Weighted cluster bounds for the t–Jz model on the chain of edge-sharing hexagons at n = 3/4

Spin-½ electrons move on an infinite one-dimensional lattice with sites A, B, C and D in each cell, and the operators c are projected so that no site is doubly occupied. Each cell's bonds, with the far end's cell offset in brackets, are of two types:
  α (legs): A–B, C–D, B–A(1), D–C(1), with t = 1, Jz = 0.2
  β (rungs): A–C, with t = 0.5, Jz = 0.05
Coordination numbers are 3 for A and C, and 2 for B and D.

  H = Σ_bonds [−t T_ij + Jz(Sᶻ_i Sᶻ_j − (1/4) n_i n_j)],

with T_ij = Σ_σ (c†_iσ c_jσ + h.c.), n_i = n_i↑ + n_i↓ and S_i the spin at i. There are n = 3/4 electrons per site, or 3 per cell, with any magnetization, and e is the ground-state energy per site. How well do clusters of 2 to 10 sites bound e from below?

Bounds are rounded outwards (lower ones down, upper ones up), and levels are rounded down unless marked “about”. Unless stated otherwise, gaps and percentages come from the printed numbers.

Single bonds. Sharing each site's terms equally among its bonds writes H − μ Σ n_i, with μ = 2.2, as a sum of two-site operators h.
  α, 4 per cell (1 = A, 2 = B): h = −T_12 + 0.2 Sᶻ_1 Sᶻ_2 − 0.05 n_1 n_2 − (11/15) n_1 − 1.1 n_2. With N = 0 to 2 electrons the lowest levels are 0, −29/15 and −29/15.
  β, 1 per cell (1 = A, 2 = C): h = −0.5 T_12 + 0.05 Sᶻ_1 Sᶻ_2 − 0.0125 n_1 n_2 − (11/15)(n_1 + n_2). The levels are 0, −37/30 and −179/120.
A cell has ⟨Σ n_i⟩ = 3, so e ≥ [4 × (−1.9334) − 1.4917 + 2.2 × 3]/4 ≥ −0.6564.

Upper bounds come from trial states. Uncorrelated sites, filled at random, have energy about −0.0299. A Fermi sea with one fixed spin direction on each site (a net spin of 0.38 per site) gives e ≤ −0.4890. Matrix-product states of bond dimension 16, 40 and 100 give e ≤ −0.5157, −0.5191 and −0.5196. A gap is the distance from a lower bound to −0.5196, relative to the energy −0.0299 + 0.5196 = 0.4897 gained over the uncorrelated sites.

Anderson's clusters. Averaging a ground state over the lattice's symmetries keeps its energy and gives equivalent terms equal means. The equivalent sites are A ~ C and B ~ D. So if a cluster operator h has the same total coefficient, for each type of term, as one cell of H − μ Σ n_i, then 4e − 3μ = ⟨h⟩, which is at least the lowest level λ of h over all sectors of particle number and Sᶻ. Each bound has its own best μ, and a cluster's means refer to a mixture of the lowest states of h with the right density. The table gives the lower bound on e when each total is shared equally, and when the shares are optimized. Sites are named by position, so B1 is site B of cell 1.
row | sites | shape | bonds | largest sector | equal weights | optimized | gap | seconds
(a) | A0 B0 C0 | path | 1α 1β | 6 | −0.7475 | −0.6192 | 20% | <0.1
(b) | A0 B0 C0 D0 | path | 2α 1β | 12 | −0.6192 | −0.6192 | 20% | <0.1
(c) | B0 A1 B1 C1 | star | 2α 1β | 12 | −0.7451 | −0.6041 | 17% | <0.1
(d) | A0 B0 C0 D0 A1 | path | 3α 1β | 30 | −0.6148 | −0.5958 | 16% | 0.1
(e) | A0 B0 A1 B1 C1 | tree | 3α 1β | 30 | −0.6377 | −0.5756 | 11% | 0.2
(f) | A0 B0 C0 D0 A1 C1 | 6-ring | 4α 2β | 90 | −0.5795 | −0.5795 | 12% | <0.1
(g) | A0 B0 A1 B1 C1 A2 | tree | 4α 1β | 90 | −0.5940 | −0.5588 | 8.0% | 0.2
(h) | A0 B0 C0 D0 A1 B1 C1 | 6-ring, one dangling site | 5α 2β | 210 | −0.5928 | −0.5667 | 9.6% | 1
(i) | A0 B0 D0 A1 B1 C1 D1 | tree | 5α 1β | 210 | −0.5977 | −0.5689 | 10% | 0.7
(j) | A0 B0 C0 D0 A1 B1 C1 D1 | 6-ring, two dangling sites | 6α 2β | 560 | −0.5965 | −0.5649 | 9.3% | 1
(k) | A0 B0 C0 D0 A1 B1 C1 D1 A2 | 6-ring, three dangling sites | 7α 2β | 1680 | −0.5755 | −0.5484 | 5.9% | 14
(l) | B0 D0 A1 B1 C1 D1 A2 B2 C2 | 6-ring, three dangling sites | 7α 2β | 1680 | −0.5740 | −0.5492 | 6.0% | 8
(m) | A0 B0 C0 D0 A1 B1 C1 D1 A2 C2 | two 6-rings | 8α 3β | 4200 | −0.5568 | −0.5426 | 4.7% | 8
(n) | B0 D0 A1 B1 C1 D1 A2 B2 C2 D2 | 6-ring, four dangling sites | 8α 2β | 4200 | −0.5585 | −0.5434 | 4.9% | 8
With equal weights (e), (h), (i) and (j) each lose to some smaller cluster. Optimized, (k) with 9 sites beats every equal-weight row. At equal size, optimized (g) beats (f) despite having fewer bonds.

Number the sites as listed, from 1. Row (a) has bonds α 12, β 13. Its optimized weights, at μ = 2.05, round to
  h = −4 T_12 − 0.5 T_13 + 0.8 Sᶻ_1 Sᶻ_2 + 0.05 Sᶻ_1 Sᶻ_3 − 0.2 n_1 n_2 − 0.0125 n_1 n_3 − 3.63 n_1 − 0.47 n_3 − 4.1 n_2.
With 0, 1, 2, … electrons the lowest levels are about 0.00, −7.89, −8.627, −8.625. The proved minimum gives e ≥ [−8.6270 + 2.05 × 3]/4 ≥ −0.6193. A separate certificate, not shown, has less rounded coefficients, and its own minimum over all particle numbers gives −0.6192.

Row (e) has bonds α 12 23 34, β 35. Its optimized weights, at μ = 1.34, round to
  h = −1.29 T_12 − 2.13 T_23 − 0.58 T_34 − 0.5 T_35 − 0.11 Sᶻ_1 Sᶻ_2 + 0.39 Sᶻ_2 Sᶻ_3 + 0.52 Sᶻ_3 Sᶻ_4 + 0.05 Sᶻ_3 Sᶻ_5 − 0.84 n_1 n_2 − 1.2 n_2 n_3 + 1.84 n_3 n_4 − 0.0125 n_3 n_5 + 0.04 n_1 − 2.66 n_3 − 0.06 n_5 − 0.88 n_2 − 1.8 n_4.
The levels are about 0.00, −4.33, −6.00, −6.322, −6.323, −5.84. The proved minimum gives e ≥ [−6.3228 + 1.34 × 3]/4 = −0.5757. A separate certificate with less rounded coefficients gives −0.5756.

Row (g) has bonds α 12 23 34 46, β 35. Its optimized weights, at μ = 1.36, round to
  h = −1.52(T_12 + T_46)/2 − 2.48(T_23 + T_34)/2 − 0.5 T_35 + 0.1(Sᶻ_1 Sᶻ_2 + Sᶻ_4 Sᶻ_6)/2 + 0.7(Sᶻ_2 Sᶻ_3 + Sᶻ_3 Sᶻ_4)/2 + 0.05 Sᶻ_3 Sᶻ_5 − 0.58(n_1 n_2 + n_4 n_6)/2 + 0.38(n_2 n_3 + n_3 n_4)/2 − 0.0125 n_3 n_5 − 0.35(n_1 + n_6)/2 − 2.24 n_3 − 0.13 n_5 − 2.72(n_2 + n_4)/2.
The levels are about 0.00, −3.71, −5.41, −6.14, −6.316, −6.314, −5.87. The proved minimum gives e ≥ [−6.3165 + 1.36 × 3]/4 ≥ −0.5592. A separate certificate with less rounded coefficients gives −0.5588.

Row (k) has bonds α 12 25 34 47 56 69 78, β 13 57. In its certificate, at μ = 1.27, h is the sum over rows of the coefficient times the average of the operators.
operators | equal share | mean at equal shares (uncertified) | optimized coefficient, rounded
T_ij on α bonds, total −4:
  T_12 | 1/7 | 0.44 | −0.69
  T_25 | 1/7 | 0.54 | −1.04
  T_34 | 1/7 | 0.48 | −0.19
  T_47 | 1/7 | 0.64 | −0.34
  T_56 | 1/7 | 0.55 | −0.97
  T_69 | 1/7 | 0.39 | −0.58
  T_78 | 1/7 | 0.43 | −0.19
T_ij on β bonds, total −0.5:
  T_13 | 1/2 | 0.27 | −0.09
  T_57 | 1/2 | 0.26 | −0.41
Sᶻ_i Sᶻ_j on α bonds, total 0.8:
  Sᶻ_1 Sᶻ_2 | 1/7 | −0.13 | 0.03
  Sᶻ_2 Sᶻ_5 | 1/7 | −0.09 | 0.11
  Sᶻ_3 Sᶻ_4 | 1/7 | −0.12 | 0.04
  Sᶻ_4 Sᶻ_7 | 1/7 | −0.07 | 0.21
  Sᶻ_5 Sᶻ_6 | 1/7 | −0.08 | 0.16
  Sᶻ_6 Sᶻ_9 | 1/7 | −0.14 | 0
  Sᶻ_7 Sᶻ_8 | 1/7 | −0.10 | 0.25
n_i n_j on α bonds, total −0.2:
  n_1 n_2 | 1/7 | 0.53 | −0.21
  n_2 n_5 | 1/7 | 0.41 | 0.03
  n_3 n_4 | 1/7 | 0.49 | −0.04
  n_4 n_7 | 1/7 | 0.33 | 0.01
  n_5 n_6 | 1/7 | 0.41 | 0.1
  n_6 n_9 | 1/7 | 0.59 | −0.17
  n_7 n_8 | 1/7 | 0.51 | 0.08
Sᶻ_i Sᶻ_j on β bonds, total 0.05:
  Sᶻ_1 Sᶻ_3 | 1/2 | −0.15 | 0
  Sᶻ_5 Sᶻ_7 | 1/2 | −0.02 | 0.05
n_i n_j on β bonds, total −0.0125:
  n_1 n_3 | 1/2 | 0.61 | −0.04
  n_5 n_7 | 1/2 | 0.40 | 0.0275
n_i on A and C, total −2.54:
  n_1 | 1/5 | 0.80 | −0.19
  n_3 | 1/5 | 0.79 | −0.05
  n_5 | 1/5 | 0.65 | −1.65
  n_7 | 1/5 | 0.63 | −0.52
  n_9 | 1/5 | 0.85 | −0.13
n_i on B and D, total −2.54:
  n_2 | 1/4 | 0.73 | −1.08
  n_4 | 1/4 | 0.69 | −0.32
  n_6 | 1/4 | 0.73 | −1.02
  n_8 | 1/4 | 0.87 | −0.12
The levels are about 0.00, −2.91, −4.31, −5.15, −5.66, −5.93, −6.004, −6.004, −5.92, −5.51. The proved minimum gives e ≥ [−6.0042 + 1.27 × 3]/4 ≥ −0.5486. A separate certificate with less rounded coefficients gives −0.5484. Equal weights let ⟨n_6 n_9⟩ exceed ⟨n_4 n_7⟩ by 0.26, and the optimum brings both to about 0.51.

Reweighting (k) gains 0.0271, or 48% of its gap at equal weights. By the unrounded bounds of separate runs, reweighting only n_i gives 65% of that gain, only n_i n_j gives 53%, only T_ij gives 36% and only Sᶻ_i Sᶻ_j gives 22%. Reweighting all but n_i gives 84%, all but n_i n_j gives over 99%, all but T_ij gives 82% and all but Sᶻ_i Sᶻ_j gives 94%.

The gap 0.0288 of (k) splits among the terms of H by the difference of their uncertified means:
term | coefficient per site | mean in the bound | in the best trial state | part of the gap
T_ij on α bonds | −1 | 0.463 | 0.436 | 0.027
T_ij on β bonds | −0.125 | 0.290 | 0.269 | 0.003
Sᶻ_i Sᶻ_j on α bonds | 0.2 | −0.108 | −0.112 | −0.001
Three smaller terms, not listed, make up −0.0004.

Result: −0.5426 ≤ e ≤ −0.5196, a gap of 4.7%. The lower bound comes from row (m), by a separate certificate that is not shown. The best mean-field energy found, −0.4890, is too high by 0.0306 to 0.0536.